The anatomy of a DQG certificate for SiF₂⁺ with F1–Si–F2 at 180°, (13e, 10o)

The model geometry is C2v, with these bond lengths in Å: each Si–F 1.56. Angle: F1–Si–F2 120°. From there the angle F1–Si–F2 is set to 180°. H is the Coulomb Hamiltonian of 13 electrons in the 10 natural orbitals of a ²A₁ CASSCF/cc-pVDZ solution, with 9 inner orbitals (5 a₁, 1 b₁, 3 b₂) kept full. This finite model is defined by its integrals in double precision, and its lower bounds say nothing about the continuum.

Orbitals (C2v labels; main atomic weights; outer means beyond the valence shells):
1 (a₁): σ(Si–F); F 2p 80%, Si 3s 13%
2 (b₂): nonbonding; F 2p 93%
3 (b₁): π(Si–F); F 2p 87%, Si 3p 12%
4 (a₂): nonbonding π; F 2p 99%
5 (a₁): σ(Si–F); F 2p 79%, Si 3s 12%
6 (b₂): σ(Si–F); F 2p 90%, Si 3p 8%
7 (a₁): σ*(Si–F); Si 3s 70%, F 2p 22%
8 (a₁): π*(Si–F); Si 3p 67%, F 2p 10%, non-valence 22%
9 (b₁): π*(Si–F); Si 3p 70%, F 2p 11%, non-valence 19%
10 (b₂): partly outer

The determinant Φ with occupations |2222221000⟩ and unpaired spins up lies at −487.4624 hartree. E is H's lowest doublet eigenvalue, in millihartree (mEh) from there, and −E will be called the correlation energy. Which spin and symmetry blocks of the D, Q and G conditions carry the lower bound, and which squares hold its slack?

Energy bounds are rounded outwards (lower ones down, upper ones up). The gaps and percentages that follow come from the printed numbers, except the channels' shares in Φ and Ψ, which are rounded to add up to 100%.

⟨H⟩ is linear in the one- and two-electron density matrices (the moments), so its minimum under conditions that every state obeys is a lower bound, here certified in interval arithmetic. The minimizing moments are called the optimum. With annihilators a, occupations n = a†a and their total N, ⟨B†B⟩ ≥ 0 for any linear combination B of monomials aa (D), a†a† (Q) or a†a (G). The moments are averaged over the doublet (Φ's and Ψ's below, too), and obey the sum rules ⟨S²⟩ = 3/4 and ⟨X(N − 13)⟩ = 0 for X = 1 or a†a. So the 13 electrons form 24 singlet and 54 triplet pairs, and the 7 holes 15/2 and 27/2. The singlet operators are P(p,q) = (a_p↑a_q↓ + a_q↑a_p↓)/√2, P(p,p) = a_p↑a_p↓ and C(p,q) = (a†_p↑a_q↑ + a†_p↓a_q↓)/√2, and the triplets are represented by R(p,q) = a_p↑a_q↑ and M(p,q) = a†_p↑a_q↓. Each condition thus splits into a singlet and a triplet channel, which are matrices with a row for each operator.

Full CI (3,498 ²A₁ functions) gives a state Ψ with the leading weights |2222221000⟩ 0.957, |2222111101⟩ 0.0030, |2221211110⟩ 0.0026, |2212211011⟩ 0.0022, |2212121110⟩ 0.0021, |2220221020⟩ 0.0016 and occupations 1.992, 1.991, 1.988, 1.986, 1.983, 1.978, 1.009, 0.027, 0.026, 0.020. Ψ proves E ≤ −94.1 and is numerically exact, so a lower bound's gap to that is its own slack. DQG gives E ≥ −116.5 in 0.6 s, a gap of 22.4 mEh, or 24% of the correlation energy.

The multipliers found write H − L = Σ w B†B, with L the bound and w ≥ 0 in mEh, up to the sum rules and the spin average. So in Φ the squares add up to −L = 116.5 mEh. These are the largest, with the leading terms of each normalized B (all such details are uncertified).
block | terms of B that annihilate Φ | its other terms | w | ⟨B†B⟩ in Φ | product
G singlet B₂ | 0.34 C(4,9) − 0.32 C(6,8) + 0.31 C(5,6) + … | 0.07 C(9,4) + 0.07 C(10,7) + 0.06 C(7,6) − 0.05 C(8,6) + 0.05 C(7,2) + … | 2184 | 0.018 | 39.3
G singlet A₁ | 0.54 C(6,10) + 0.44 C(3,9) − 0.44 C(5,8) + … | −0.17 C(7,7) + 0.09 C(9,3) + 0.08 C(10,6) − 0.08 C(8,5) + 0.06 C(7,1) + … | 1251 | 0.029 | 36.3
Q singlet A₁ | 0.49 P†(4,4) + 0.47 P†(3,3) + 0.46 P†(2,2) + … | 0.06 P†(9,9) + 0.05 P†(10,10) + 0.04 P†(8,8) | 580 | 0.0069 | 4.00
G singlet B₂ | 0.63 C(8,10) + 0.34 C(4,9) + 0.32 C(2,7) + … | 0.04 C(9,4) + 0.04 C(10,7) − 0.04 C(8,6) + 0.04 C(10,5) + 0.03 C(8,2) + … | 415 | 0.0070 | 2.91
That is 71% of the sum.

In Ψ they add up to the gap, and the bound would be exact if every B annihilated Ψ. These are the largest there.
block | terms of B that annihilate Φ | its other terms | w | ⟨B†B⟩ in Ψ | product
G singlet B₂ | 0.34 C(4,9) − 0.32 C(6,8) + 0.31 C(5,6) + … | 0.07 C(9,4) + 0.07 C(10,7) + 0.06 C(7,6) − 0.05 C(8,6) + 0.05 C(7,2) + … | 2184 | 0.0010 | 2.18
G singlet A₁ | 0.54 C(6,10) + 0.44 C(3,9) − 0.44 C(5,8) + … | −0.17 C(7,7) + 0.09 C(9,3) + 0.08 C(10,6) − 0.08 C(8,5) + 0.06 C(7,1) + … | 1251 | 0.0013 | 1.63
G singlet B₁ | 0.51 C(7,9) − 0.43 C(5,9) − 0.43 C(1,9) + … | 0.07 C(9,7) − 0.05 C(7,3) − 0.02 C(9,1) − 0.02 C(9,5) − 0.02 C(10,4) | 322 | 0.0034 | 1.09
G triplet A₁ | 0.52 M(10,10) + 0.44 M(6,10) − 0.42 M(5,8) + … | −0.04 M(10,6) + 0.04 M(8,5) − 0.03 M(7,5) − 0.02 M(9,3) − 0.01 M(7,1) + … | 500 | 0.0021 | 1.05
That is 27% of the sum.

Each channel's share of those two sums, over all its squares before rounding, and the bound without it:
channel | rows | in Φ | in Ψ | E ≥ without it | factor on the gap
D singlet | 55 | 3% | 4% | −122.2 | ×1.25
D triplet | 45 | < 1% | < 1% | −116.5 | ×1.00
Q singlet | 55 | 16% | 16% | −139.5 | ×2.03
Q triplet | 45 | 3% | 5% | −126.0 | ×1.42
G singlet | 100 | 72% | 46% | −605 | ×22.8
G triplet | 100 | 6% | 29% | −129.3 | ×1.57

Without the G singlet, the optimum violates G, for example on orbitals 9 [π*(Si–F)] and 10 [partly outer]. For B = a†₉↑a₁₀↑, B†B = (1−n₉↑)n₁₀↑ = n₁₀↑ − n₉↑n₁₀↑ has the mean 0.009 in Ψ, but −0.044 in that optimum.

Without the Q singlet, the optimum violates Q, for example on orbital 7 [σ*(Si–F)]. For B = a†₇↑a†₇↓, B†B = (1−n₇↑)(1−n₇↓) = 1 − n₇↑ − n₇↓ + n₇↑n₇↓ has the mean 0.003 in Ψ, but −0.038 in that optimum.

Without the G triplet, the optimum violates G, for example on orbital 9 [π*(Si–F)]. For B = a†₉↑a₉↓, B†B = (1−n₉↑)n₉↓ = n₉↓ − n₉↑n₉↓ has the mean 0.009 in Ψ, but −0.023 in that optimum.

Without the Q triplet, the optimum violates Q, for example on orbitals 1 [σ(Si–F)], 2 [nonbonding], 3 [π(Si–F)] and 4 [nonbonding π]. Take B₁ = a†₁↑a†₃↑ and B₂ = a†₂↑a†₄↑.
rounded mean of | Ψ | optimum
B₁†B₁ = (1−n₁↑)(1−n₃↑) = 1 − n₁↑ − n₃↑ + n₁↑n₃↑ | 0.0003 | −0.0006
B₂†B₂ = (1−n₂↑)(1−n₄↑) = 1 − n₂↑ − n₄↑ + n₂↑n₄↑ | 0.0006 | −0.0008
B₁†B₂ = a₃↑a₁↑a†₂↑a†₄↑ = a†₂↑a†₄↑a₃↑a₁↑ | 0.0004 | −0.0026
The last column's −0.0008 for B₂ is already impossible, and the cross term makes it worse. For B = B₁ + B₂, ⟨B†B⟩ = −0.0006 − 0.0008 − 2×0.0026 = −0.0066, against 0.0017 in Ψ.

Without the D singlet, the optimum violates D, for example on orbitals 7 [σ*(Si–F)] and 8 [π*(Si–F)]. Take B₁ = a₇↓a₇↑ and B₂ = a₈↓a₈↑.
rounded mean of | Ψ | optimum
B₁†B₁ = n₇↑n₇↓ | 0.012 | 0.040
B₂†B₂ = n₈↑n₈↓ | 0.004 | 0.012
B₁†B₂ = a†₇↑a†₇↓a₈↓a₈↑ | 0.000 | −0.050
In the last column the cross term's size exceeds the Cauchy–Schwarz limit √(0.040×0.012) = 0.022. For B = B₁ + B₂, ⟨B†B⟩ = 0.040 + 0.012 − 2×0.050 = −0.048, against 0.016 in Ψ.

Dropping a single symmetry block of G gives these lower bounds, and factors on the gap.
symmetry | rows | singlet | triplet
A₁ | 30 | −312 (×9.73) | −124.0 (×1.33)
A₂ | 20 | −118.9 (×1.11) | −117.5 (×1.04)
B₁ | 22 | −122.3 (×1.26) | −117.9 (×1.06)
B₂ | 28 | −557 (×20.7) | −120.0 (×1.16)